Order of two Bloch levels at k = (0, 1/2) in an oblique lattice with plane group p2

A particle in the infinite continuum has H = −∇² + V, with

V = −0.3 C₁ − 0.3 C₂ + 0.2 C₃
C₁ = cos x
C₂ = cos y
C₃ = cos(x − y)

The coordinates are the phases bᵢ·r of the cell's reciprocal basis, so ∇² = ∂x² + 0.5∂x∂y + 1.25∂y², with energies in units of ħ²b₁²/2m. Reciprocal vectors G = (h, j) have integer entries, and |G|² = h² + 0.5hj + 1.25j².

At Bloch vector k = (0, 1/2), sector A is even under (x, y) → (−x, −y). Sector B is odd under (−x, −y). Bound their lowest levels, E_A and E_B, and Δ = E_B − E_A.

Bounds are rounded outwards (lower ones down, upper ones up). Percentages and bounds on Δ come from the printed numbers.

Term by term V ≥ −(0.3×1 + 0.3×1 + 0.2×1) = −0.8, and subdividing the cell proves V ≥ v = −0.426.

Sector A has symmetrized waves of kinetic energy 0.3125, 1.0625, 1.5625, …, of which eight are needed.

function | kinetic energy t | mean square
f₁ = cos(y/2) | 0.3125 | 1/2
f₂ = cos(x − y/2) | 1.0625 | 1/2
f₃ = cos(x + y/2) | 1.5625 | 1/2
f₄ = cos(3y/2) | 2.8125 | 1/2
f₅ = cos(x − 3y/2) | 3.0625 | 1/2
f₆ = cos(2x − y/2) | 3.8125 | 1/2
f₇ = cos(x + 3y/2) | 4.5625 | 1/2
f₈ = cos(2x + y/2) | 4.8125 | 1/2

C₁f₁ = (1/2) f₂ + (1/2) f₃
C₂f₁ = (1/2) f₁ + (1/2) f₄
C₃f₁ = (1/2) f₂ + (1/2) f₅
Vf₁ = −0.15 f₁ − 0.05 f₂ − 0.15 f₃ − 0.15 f₄ + 0.1 f₅
C₁f₃ = (1/2) f₁ + (1/2) f₈
C₂f₃ = (1/2) f₂ + (1/2) f₇
C₃f₃ = (1/2) f₄ + (1/2) f₆
Vf₃ = −0.15 f₁ − 0.15 f₂ + 0.1 f₄ + 0.1 f₆ − 0.15 f₇ − 0.15 f₈

So f₁ has energy θ = 0.3125 − 0.15 = 0.1625, and squared couplings (after normalization) w₂ = 0.05² = 0.0025, w₃ = 0.15² = 0.0225, w₄ = 0.15² = 0.0225 and w₅ = 0.1² = 0.01. Orthogonal to f₁ and f₃, H ≥ t + v ≥ 1.0625 − 0.426 = 0.6365. So E = 0.1254 is a lower bound if the Schur complement of H − E on f₁ and f₃ is nonnegative. Each other function lowers that by at most the product of its couplings over t + v − E, which leaves 1/2 × [[a, b], [b, c]], with
a = 0.0371 − 0.0025/0.5111 − 0.0225/2.2611 − 0.01/2.5111 ≥ 0.01827
c = 1.4371 − 0.0225/0.5111 − 0.01/2.2611 − 0.01/3.2611 − 0.0225/4.0111 − 0.0225/4.2611 ≥ 1.37469
|b| = |−0.15 − 0.0075/0.5111 + 0.015/2.2611| ≤ 0.15805
As a > 0 and ac ≥ b², E_A ≥ 0.1254. From above, f₁ + u f₃ has energy (0.1625 − 0.3 u + 1.5625 u²)/(1 + u²), and u = 0.11 gives E_A ≤ 0.1467.

Sector B starts at t = 0.3125, 1.0625, 1.5625, …, of which seven are needed.

function | t | mean square
g₁ = sin(y/2) | 0.3125 | 1/2
g₂ = sin(x − y/2) | 1.0625 | 1/2
g₃ = sin(x + y/2) | 1.5625 | 1/2
g₄ = sin(3y/2) | 2.8125 | 1/2
g₅ = sin(x − 3y/2) | 3.0625 | 1/2
g₆ = sin(2x − y/2) | 3.8125 | 1/2
g₇ = sin(2x − 3y/2) | 5.3125 | 1/2

C₁g₁ = −(1/2) g₂ + (1/2) g₃
C₂g₁ = −(1/2) g₁ + (1/2) g₄
C₃g₁ = (1/2) g₂ − (1/2) g₅
Vg₁ = 0.15 g₁ + 0.25 g₂ − 0.15 g₃ − 0.15 g₄ − 0.1 g₅
C₁g₂ = −(1/2) g₁ + (1/2) g₆
C₂g₂ = (1/2) g₃ + (1/2) g₅
C₃g₂ = (1/2) g₁ + (1/2) g₇
Vg₂ = 0.25 g₁ − 0.15 g₃ − 0.15 g₅ − 0.15 g₆ + 0.1 g₇

Here θ = 0.3125 + 0.15 = 0.4625, and w₂ = 0.25² = 0.0625, w₃ = 0.15² = 0.0225, w₄ = 0.15² = 0.0225 and w₅ = 0.1² = 0.01. Keeping g₁ and g₂, with E = 0.349 below 1.5625 − 0.426:
a = 0.1135 − 0.0225/0.7875 − 0.0225/2.0375 − 0.01/2.2875 ≥ 0.0695
c = 0.7135 − 0.0225/0.7875 − 0.0225/2.2875 − 0.0225/3.0375 − 0.01/4.5375 ≥ 0.6654
|b| = |0.25 − 0.0225/0.7875 − 0.015/2.2875| ≤ 0.2149
As a > 0 and ac ≥ b², E_B ≥ 0.349. From above, g₁ + u g₂ has energy (0.4625 + 0.5 u + 1.0625 u²)/(1 + u²), and u = −0.36 gives E_B ≤ 0.372.

So far 0.2023 ≤ Δ ≤ 0.2466, which already puts A lower. Now let P project on a sector's n functions of least kinetic energy, listed above or not. Ritz's upper bound ignores the rest. Schur's lower bound keeps the couplings to them, but lowers V to −0.426 among them. Aronszajn's lowers W = V + 0.426 ≥ 0 to WP(PWP)⁻¹PW, and also bounds the second level, which Temple's inequality needs.

sector | n | Ritz (upper) | Schur | Aronszajn | Temple | (upper − best lower)/splitting | time
A | 1 | 0.163 | 0.121 | 0.126 | 0.043 | 17% | 3 ms
A | 3 | 0.142 | 0.130 | 0.130 | 0.110 | 5.4% | 3 ms
A | 7 | 0.132416 | 0.132313 | 0.132315 | 0.131842 | 0.045% | 3 ms
A | 17 | 0.13232216 | 0.13232214 | 0.13232214 | 0.13232195 | 8.9×10⁻⁶% | 4 ms
B | 1 | 0.47 | 0.25 | 0.29 | 0.14 | 81% | 3 ms
B | 3 | 0.365 | 0.353 | 0.354 | 0.329 | 4.9% | 3 ms
B | 7 | 0.35612 | 0.35585 | 0.35586 | 0.35441 | 0.12% | 3 ms
B | 17 | 0.35587946 | 0.35587942 | 0.35587942 | 0.35587878 | 1.8×10⁻⁵% | 4 ms

Hence 0.22355726 ≤ Δ ≤ 0.22355732, and A is lower. Among all the levels at this k (uncertified), E_A is band 1 and E_B is band 2.

First-order perturbation theory gives Δ = 0.3. Second order gives 0.1625 − 0.0025/0.75 − 0.0225/1.25 − 0.0225/2.5 − 0.01/2.75 ≈ 0.1285 for A, which is provably too low, by about 1.7% of |Δ|. For B it gives 0.4625 − 0.0625/0.75 − 0.0225/1.25 − 0.0225/2.5 − 0.01/2.75 ≈ 0.3485, which is provably too low, by about 3.3% of |Δ|.

Against E_A ≈ 0.13232214 (from a more precise calculation), at n = 7 the Ritz value, 0.13241551, is 0.00009337 too high and the Schur bound, 0.13231331, is 0.00000883 too low. The omitted part of the state has mean kinetic energy 5.3 and mean potential 0.02 (uncertified), where the bound assumes −0.426. Giving every omitted function the least of their kinetic energies, 4.8125, makes the Schur bound 0.13229665, which multiplies its error by 2.9. Using the floor −0.8 instead makes the Schur bound 0.13230452, which multiplies its error by 2.0.